Lowest energy at 8 flux quanta per cell in a square lattice with plane group p4mm

A spinless charge in the infinite plane has H = (−i∇ − A)² + V, with

V = −0.4 C₁
C₁ = cos 2x cos y + cos x cos 2y

Lengths are in units of a/2π and energies of (2πħ/a)²/2m, for a square of side a. Reciprocal vectors G = (h, j) have integer entries, and |G|² = h² + j². The field B = curl A is uniform, and B times the cell's area is 2π × 8. Bound the bottom E₀ of the spectrum.

Bounds are rounded outwards (lower ones down, upper ones up) unless marked ≈, and the factors exp(−X/2) and √(1 − exp(−X)) below are rounded up. Percentages come from the printed numbers.

The cell's area is 4π², so B ≈ 1.2732395, and without V the Landau levels are (2n + 1)B. Term by term, V ≥ v = −(0.4×2) = −0.8. Hence E₀ ≥ B + v ≥ 0.473. By the diamagnetic inequality, E₀ is also at least its value with no field, which plane waves put above −0.017. To mix the two, let K = (−i∇ − A)² ≥ B and write H = 0.8K + (0.2K + V). The bracket is at least the bottom of −0.2∇² + V, which plane waves put above −0.091. So E₀ ≥ 0.8B − 0.091 ≥ 0.927, better than either.

Let P project on the lowest Landau level. It turns a wave exp(iG·r) into exp(−X/2) times a unitary, with X = |G|²/2B. These are the waves of V and V²:

wave | G² | sum of coefficients' sizes ≤ | X | exp(−X/2) ≤
C₁ | 5 | 2 | 1.963 | 0.375
C₂ = cos x cos y | 2 | 1 | 0.785 | 0.676
C₃ = cos 2x + cos 2y | 4 | 2 | 1.571 | 0.456
C₄ = cos 3x cos y + cos x cos 3y | 10 | 2 | 3.93 | 0.141
C₅ = cos 4x + cos 4y | 16 | 2 | 6.28 | 0.044
C₆ = cos 3x cos 3y | 18 | 1 | 7.07 | 0.030
C₇ = cos 4x cos 2y + cos 2x cos 4y | 20 | 2 | 7.85 | 0.020

So ‖PVP‖ ≤ 0.8×0.375 = 0.3. Each wave leaks out of the level with amplitude √(1 − exp(−X)), so the squared coupling to higher levels is at most (0.8×0.928)² ≤ 0.552. It's also at most ‖PV²P‖, and
V² = 0.08 + 0.08 C₂ + 0.04 C₃ + 0.08 C₄ + 0.04 C₅ + 0.08 C₆ + 0.04 C₇
makes that at most 0.08 + 0.08×0.676 + 0.08×0.456 + 0.16×0.141 + 0.08×0.044 + 0.08×0.03 + 0.08×0.02 ≤ 0.201. The two blocks of H are at least B − 0.3 ≥ 0.9732 and 3B + v ≥ 3.0197. The 2×2 matrix with that diagonal and squared coupling 0.201 gives E₀ ≥ 0.879, which is no improvement. From above, the level's Gaussian state damps each wave by exp(−X). Centred at (0, 0)π, where C₁ ≈ 2.00, it gives E₀ ≤ 1.161.

The unitaries for (1, 0) and (0, 1) commute up to exp(±2πi × 1/8), so they reduce to 8×8 clock and shift matrices, times phases exp(iθ₁) and exp(iθ₂). Now let P keep N levels. At each θ, Ritz's method gives an upper bound. Any E < (2N + 1)B + v is a lower one if no eigenvalue falls below it on subtracting [PV²P − (PVP)²]/[(2N + 1)B + v − E] (Schur). The best state's energy is stationary in θ, so a grid of half-spacing δ misses it by at most ½Σ|V(G)|(|h| + |j|)²δ² ≈ 3.60δ², an allowance that the lower bounds include.

N | (2N + 1)B + v | E₀ ≥ | E₀ ≤ | width/(B − E₀) | allowance for θ | time
1 | 3.02 | 1.092 | 1.135 | 29% | 0.00019 | 1.4 s
2 | 5.57 | 1.118 | 1.133 | 10% | 0.00019 | 1.8 s
4 | 10.66 | 1.1232 | 1.1246 | 0.94% | 0.00019 | 2.2 s
8 | 20.85 | 1.12338 | 1.12359 | 0.14% | 0.00019 | 7.5 s

So 1.12338 ≤ E₀ ≤ 1.12359, and the lattice lowers the energy by between 0.14964 and 0.14986. The table's percentages take B − E₀ as 0.14964. The lowest level's upper bound alone finds 92% of the proved 0.14964. At other fields:

flux quanta | B | E₀ | B − E₀
0 | 0 | [−0.017, −0.016] | [0.016, 0.017]
4 | 0.6366 | [0.551, 0.552] | [0.084, 0.086]
8 | 1.2732395 | [1.12338, 1.12359] | [0.14964, 0.14986]
16 | 2.5465 | [2.227, 2.228] | [0.318, 0.320]